A moment hierarchy for spins 1/2 on a tube of 5 stacked squares

All 20 sites have spin s = 1/2. H = Σ J Sᵢ·Sⱼ over 36 bonds:
J = 1 on 1–2, 1–4, 1–5, 2–3, 2–6, 3–4, 3–7, 4–8, 5–6, 5–8, 5–9, 6–7, 6–10, 7–8, 7–11, 8–12, 9–10, 9–12, 9–13, 10–11, 10–14, 11–12, 11–15, 12–16, 13–14, 13–16, 13–17, 14–15, 14–18, 15–16, 15–19, 16–20, 17–18, 17–20, 18–19, 19–20
It has 1,048,576 states and 16 site symmetries. Enclose its ground-state energy E₀.

Bounds are rounded outwards (lower ones down, upper ones up). Gaps and percentages come from the printed bounds.

Luttinger–Tisza. As a matrix, J + diag(μ) ⪰ 0 for μ = 3 on {1,2,3,4,17,18,19,20} and 4 on {5…16}. Then H + ½Σ μSᵢ² is a sum of squares, and E₀ ≥ −½Σ μ s(s+1) = −½(8×3×0.75 + 12×4×0.75) ≥ −27.000. With s² instead, unentangled states have ⟨H⟩ ≥ −9.000.

Or split H into solvable pieces and their symmetry images, and add up the minima. S(A) sums the spins on the sites A:
  0.5 S₅·S(1,6,8,9) ≥ −0.5×(1/2)×(2 + 1) = −0.75 [8 images]
  0.5 S₉·S(5,10,12,13) ≥ −0.5×(1/2)×(2 + 1) = −0.75; likewise S₁₀·S(6,9,11,14), S₁₁·S(7,10,12,15) and S₁₂·S(8,9,11,16)
  0.5 S₁·S(2,4,5) ≥ −0.5×(1/2)×(3/2 + 1) = −0.625 [8 images]
Pairs in several pieces get their full J: 2×0.5 = 1 on 1–2, 1–5, 5–6, 5–9, 9–10 (and pairs equivalent by symmetry). So E₀ ≥ −8×0.75 − 4×0.75 − 8×0.625 = −14. Luttinger–Tisza's optimum would make 0.5 S₅·S(1,6,8,9) ≈ −1.50, below its minimum.

Singlets on 1–4, 2–3, 5–9, 6–10, 7–11, 8–12, 13–17, 14–18, 15–19, 16–20 give E₀ ≤ −10×0.75 = −7.5.

Matrix-product states of spin 0 keeping 10, 30 and 100 multiplets (1 s) certify E₀ ≤ −12.987, −12.995 and −12.995. From below, minimize ⟨H⟩ over moments that obey ⟨O†O⟩ ≥ 0 for O in a growing span of operators, and two commutator conditions that any ground state meets. Quadratics are Sᵢ·Sⱼ, Sᵢ×Sⱼ and the symmetric traceless tensors SᵢᵃSⱼᵇ. Gaps are relative to the best trial energy, −12.995:
  the identity and the 20 spins, which is Luttinger–Tisza with the best μ (24 moments, <0.1 s): E₀ ≥ −27.000, gap 108%
  + quadratics on the 36 bonds (168 moments, <0.1 s): E₀ ≥ −13.418, gap 3.3%
  + quadratics on 90 pairs within distance 2 (639 moments, 0.4 s): E₀ ≥ −13.272, gap 2.1%
  + quadratics on all 190 pairs (1118 moments, 2 s): E₀ ≥ −13.161, gap 1.3%
  + ⟨[H, Sᵢ·Sⱼ×Sₖ]⟩ = 0 (1118 moments, 4 s): E₀ ≥ −13.147, gap 1.2%
  + ⟨[O†, [H, O]]⟩ ≥ 0 (1118 moments, 12 s): E₀ ≥ −13.086, gap 0.70%
  + Sᵢ(Sⱼ·Sₖ) and Sᵢ·Sⱼ×Sₖ on connected sites (3792 moments, 45 s): E₀ ≥ −13.022, gap 0.21%
So −0.6511 ≤ E₀/20 ≤ −0.6497. Entanglement gains at least −9 + 12.995 = 3.995, and the enclosure's width, 0.027, is 0.68% of that.

The quadratics gain 13.839 in reaching −13.161. That bound falls to −13.235 (under 1% of the gain lost) without Sᵢ·Sⱼ, falls to −13.218 (under 1% of the gain lost) without Sᵢ×Sⱼ and falls to −13.164 (under 1% of the gain lost) without the tensors.

Uncertified mean ⟨Sᵢ·Sⱼ⟩ in the last relaxation (trial state in brackets), for 80 of the 190 pairs:
  distance 1: −0.414 (−0.413) on 8 pairs like 1–2, −0.355 (−0.355) on 8 pairs like 1–5, −0.360 (−0.359) on 8 pairs like 5–6, −0.315 (−0.314) on 8 pairs like 5–9, −0.370 (−0.369) on 4 pairs like 9–10
  distance 2: 0.230 (0.230) on 4 pairs like 1–3, 0.212 (0.212) on 16 pairs like 1–6
  distance 3: −0.201 (−0.201) on 8 pairs like 1–7
  distance 4: 0.143 (0.144) on 8 pairs like 1–11
  distance 5: −0.106 (−0.108) on 8 pairs like 1–15
The pieces' gap of 7.7% arises as the trial state's unrounded correlations give 0.5 S₅·S(1,6,8,9) ≈ −0.69 against −0.75, 0.5 S₉·S(5,10,12,13) ≈ −0.68 against −0.75 and 0.5 S₁·S(2,4,5) ≈ −0.59 against −0.625.

With ⟨H⟩ at most the trial energy, quadratics and commutators certify that in any ground state ⟨Sᵢ·Sⱼ⟩, averaged over the 8 pairs like 5–9, is in [−0.351, −0.279], below the unentangled limit −0.25. Likewise S(S+1) ≤ 0.6, so the total spin is 0. As no loop is frustrated, Lieb–Mattis agrees.